A Peierls distortion of the spinless t–V model on the chain at n = 1/2

Spinless fermions move on an infinite one-dimensional lattice with sites A and B in each cell. Each cell's bonds, with the far end's cell offset in brackets, are A–B, B–A(1). Each site has two bonds.

  H = Σ_bonds [−t T_ij + V q_i q_j],

with T_ij = c†_i c_j + h.c. and q_i = n_i − ½. Here t = 1 and V = −1. There are n = 1/2 fermions per site, or 1 per cell, and e is the ground-state energy per site. A static distortion multiplies t by 1 + u on A–B, and by 1 − u on B–A(1), at an elastic cost Ku² per site, with |u| ≤ 1. For which K does the minimum of Φ = e(u) + Ku² provably lie at u ≠ 0, and where?

Bounds on e, Φ and |u| are rounded outwards (lower ones down, upper ones up), and the limits on K down. Gaps come from the printed numbers.

Lower bounds come from Anderson's argument. In a symmetry-averaged state equivalent terms have equal means, so one cell of H has the same mean as any cluster operator h with the same total coefficient for each type of term. That mean is at least the lowest level of h over all particle numbers. All sites are equivalent. At u ≠ 0 only the symmetries that keep the distortion count, so some types split. The coefficients are optimized on the sites A0 B0 A1 B1 A2 B2, and then on A0 B0 A1 B1 A2 B2 A3 B3 A4 B4 A5 B5 A6, in 2 s a point. Sites are named by position, so B1 is site B of cell 1. Upper bounds are from matrix-product states of bond dimension up to 56. The gap between the two is given relative to the energy 0.5490 that the undistorted trial state gains over uncorrelated sites, filled at random. These have energy 0.

At u = 0, with sites numbered from 1 as listed, the coefficients on six sites round to
  h = −0.38(T_12 + T_56)/2 − 0.96(T_23 + T_45)/2 − 0.66 T_34 − 0.44(q_1 q_2 + q_5 q_6)/2 − 0.91(q_2 q_3 + q_4 q_5)/2 − 0.65 q_3 q_4.
With 0, 1, 2, … fermions the lowest levels are about −0.50, −0.93, −1.097, −1.137, −1.097, −0.93, −0.50. The proved minimum gives e ≥ −1.1366/2 = −0.5683.

At u = 0.5, the coefficients on six sites round to
  h = −0.09(T_12 + T_56)/2 − 1.41 T_34 − 0.5(T_23 + T_45)/2 + 0.18(q_1 q_2 + q_5 q_6)/2 − 1.18 q_3 q_4 − (q_2 q_3 + q_4 q_5)/2.
The levels are about −0.50, −1.14, −1.26, −1.320, −1.26, −1.14, −0.50. The proved minimum gives e ≥ −1.3200/2 = −0.6600.

The table's other lower bounds, including all those on 13 sites, come from separate certificates that are not shown. Unless stated otherwise, what follows uses the better lower bound in each row.
u | lower bound, 6 sites | lower bound, 13 sites | upper bound | gap
0 | −0.5683 | −0.5526 | −0.5490 | 0.66%
0.1 | −0.5721 | −0.5568 | – | –
0.2 | −0.5835 | −0.5698 | −0.5680 | 0.33%
0.3 | −0.6024 | −0.5917 | −0.5909 | 0.15%
0.4 | −0.6281 | −0.6210 | −0.6206 | 0.073%
0.5 | −0.6600 | −0.6559 | −0.6557 | 0.036%
0.6 | −0.6972 | −0.6951 | −0.6949 | 0.036%
0.8 | −0.7831 | −0.7827 | −0.7826 | 0.018%
1 | −0.8792 | −0.8790 | – | –

The lattice distorts if some trial state has Φ below the lower bound at u = 0:
  u = 0.2: (−0.5526 + 0.5680)/0.2² proves it for K < 0.385
  u = 0.3: (−0.5526 + 0.5909)/0.3² proves it for K < 0.425
  u = 0.4: (−0.5526 + 0.6206)/0.4² proves it for K < 0.425
  u = 0.5: (−0.5526 + 0.6557)/0.5² proves it for K < 0.412
  u = 0.6: (−0.5526 + 0.6949)/0.6² proves it for K < 0.395
  u = 0.8: (−0.5526 + 0.7826)/0.8² proves it for K < 0.359
So u ≠ 0 for every K < 0.425. The bound from six sites would reach K < 0.351. If the trial energy at u = 0 were exact, the limit would be 0.475.

A symmetry reverses u, and e is concave in u since H is linear in it. So between grid points e lies above the chords of the lower bounds. At K = 0.34 the best trial state has Φ ≤ −0.6949 + 0.34 × 0.6² ≤ −0.5725.
range of u | slope of the chord | Φ is at least | verdict
0 to 0.1 | −0.042 | −0.5539 | excluded
0.1 to 0.2 | −0.13 | −0.5563 | excluded
0.2 to 0.3 | −0.219 | −0.5611 | excluded
0.3 to 0.4 | −0.293 | −0.5666 | excluded
0.4 to 0.5 | −0.349 | −0.5709 | excluded
0.5 to 0.6 | −0.392 | −0.5729 | possible
0.6 to 0.8 | −0.438 | −0.5734 | possible
0.8 to 1 | −0.4815 | −0.5651 | excluded
Solving for the crossings, and rounding outwards, leaves 0.54 ≤ |u| ≤ 0.7.

At K = 0.23, u = 0.8 gives Φ ≤ −0.6354, which leaves 0.79 ≤ |u| ≤ 1. At K = 0.7, u = 0 gives Φ ≤ −0.5490, which leaves |u| ≤ 0.13. At K = 2, u = 0 gives Φ ≤ −0.5490, which leaves |u| ≤ 0.06.